The order of the low levels of LiH₂³⁺ (triangle with sides R and 3R/2 at 120°, R = 1.25 bohr)

Two electrons move in the continuum around fixed nuclei: H(1) is a distance R from H(2) and Li is 3R/2 from it, at an angle of 120°, where R = 1.25. In atomic units Ĥ = h₁ + h₂ + 1/r₁₂, with h = −∇²/2 − 1/r_H(1) − 1/r_H(2) − 3/r_Li. Energies omit the nuclear repulsion, 1/1.25 + 3/1.875 + 3/2.724 ≈ 3.501. The point group is Cs, with H(1) at (1.84, 0, 0), H(2) at (0.78, −0.66, 0) and Li at (−0.87, 0.22, 0). Levels are numbered 1¹A′, 2¹A′, … in each sector. How much of their order can be proved?

Bounds are rounded outwards (lower ones down, upper ones up). Gaps come from the printed numbers.

The states of h below −0.599 are counted by the eigenvalues above 1 of its Birman–Schwinger kernel. Expanding that in 1950 Sturmians, with a bound on the rest, shows that eigenvalue number 30 is at most 0.985, so there are only 29: 19×a′ + 10×a″. Gaussian orbitals |i⟩ approximate those, and 5×a′ + 2×a″ more allow for correlation. Bounds on their residuals prove h ≥ Σ eᵢ|i⟩⟨i| − 0.599(1 − P), where P projects on all 36. These are the main ones used below, with their radius about the centre of charge, their mean inverse distance from each kind of centre (which shows where they sit) and their e:

orbital | √⟨r²⟩ | ⟨1/r_H(1)⟩ | ⟨1/r_H(2)⟩ | ⟨1/r_Li⟩ | e
1a′ | 1.05 | 0.37 | 0.54 | 3.00 | −5.413
2a′ | 1.44 | 0.88 | 1.26 | 0.63 | −2.780
3a′ | 1.77 | 0.52 | 0.60 | 0.72 | −2.013
1a″ | 1.75 | 0.39 | 0.53 | 0.77 | −1.969
4a′ | 2.0 | 0.84 | 0.63 | 0.68 | −1.801
5a′ | 2.3 | 0.33 | 0.39 | 0.80 | −1.747

Without repulsion a configuration has its bare energy, the sum of its e. A state with an electron outside P is only known to lie above −5.413 − 0.599 = −6.012, a ceiling on every bound from these orbitals. Bazley's projection restores part of the repulsion: by Cauchy–Schwarz, 1/r₁₂ is at least the operator that is (Q r₁₂ Q)⁻¹ on a set Q of configurations and 0 elsewhere, so that replacement lowers every level. Here Q holds all 1296 products, and the true Ĥ in the same space gives upper bounds (29 s). Each gap is relative to the level's distance below the one-electron ion at −5.406.

level | leading configuration (uncertified) | its bare energy | lower | upper | gap
1¹A′ | (1a′)² 96% | −5.413 − 5.413 = −10.826 | −9.266 | −9.088 | 4.8%
1³A′ | 1a′ 2a′ 97% | −5.413 − 2.780 = −8.193 | −7.672 | −7.649 | 1.0%
2¹A′ | 1a′ 2a′ 93% | −5.413 − 2.780 = −8.193 | −7.636 | −7.598 | 1.7%
2³A′ | 1a′ 3a′ 84% | −5.413 − 2.013 = −7.426 | −6.859 | −6.837 | 1.5%
3¹A′ | 1a′ 3a′ 80% | −5.413 − 2.013 = −7.426 | −6.830 | −6.798 | 2.3%
1³A″ | 1a′ 1a″ 91% | −5.413 − 1.969 = −7.382 | −6.764 | −6.743 | 1.6%
1¹A″ | 1a′ 1a″ 84% | −5.413 − 1.969 = −7.382 | −6.729 | −6.699 | 2.3%
3³A′ | 1a′ 4a′ 67% | −5.413 − 1.801 = −7.214 | −6.670 | −6.641 | 2.3%
4¹A′ | 1a′ 4a′ 76% | −5.413 − 1.801 = −7.214 | −6.616 | −6.559 | 4.9%
4³A′ | 1a′ 5a′ 72% | −5.413 − 1.747 = −7.160 | −6.591 | −6.565 | 2.2%
5¹A′ | 1a′ 5a′ 77% | −5.413 − 1.747 = −7.160 | −6.544 | −6.496 | 4.4%

The same calculation puts every other level at −6.384 or above, so exactly 6·1 + 5·3 = 21 states lie lower, counting each level's spin and spatial degeneracy. The proved order is 1¹A′ < 1³A′ < 2¹A′ < 2³A′ < 3¹A′ < 1³A″ < 1¹A″ < 3³A′ < {4¹A′, 4³A′} < 5¹A′, with overlapping enclosures in braces.

Separate Temple–Lehmann bounds with correlated Gaussians narrow 1¹A′ to [−9.1029237, −9.1028725], 1³A′ to [−7.650718, −7.650606] and 1³A″ to [−6.746545, −6.745896].

Where one configuration makes up at least half of both a triplet and a singlet of the same symmetry, the best of these enclosures test Hund's rule. The means are those of the pure configuration in each spin:

configuration | levels | ⟨r₁₂⟩ | ⟨1/r₁₂⟩ | singlet − triplet | lower level
1a′ 2a′ | 1³A′, 2¹A′ | 2.05, 2.00 | 0.559, 0.631 | [0.014606, 0.052718] | triplet
1a′ 3a′ | 2³A′, 3¹A′ | 1.86, 1.78 | 0.654, 0.747 | [0.007, 0.061] | triplet
1a′ 1a″ | 1³A″, 1¹A″ | 1.73, 1.63 | 0.696, 0.804 | [0.016896, 0.047545] | triplet
1a′ 4a′ | 3³A′, 4¹A′ | 2.21, 2.13 | 0.599, 0.703 | [0.025, 0.111] | triplet
1a′ 5a′ | 4³A′, 5¹A′ | 1.93, 1.89 | 0.612, 0.747 | [0.021, 0.095] | triplet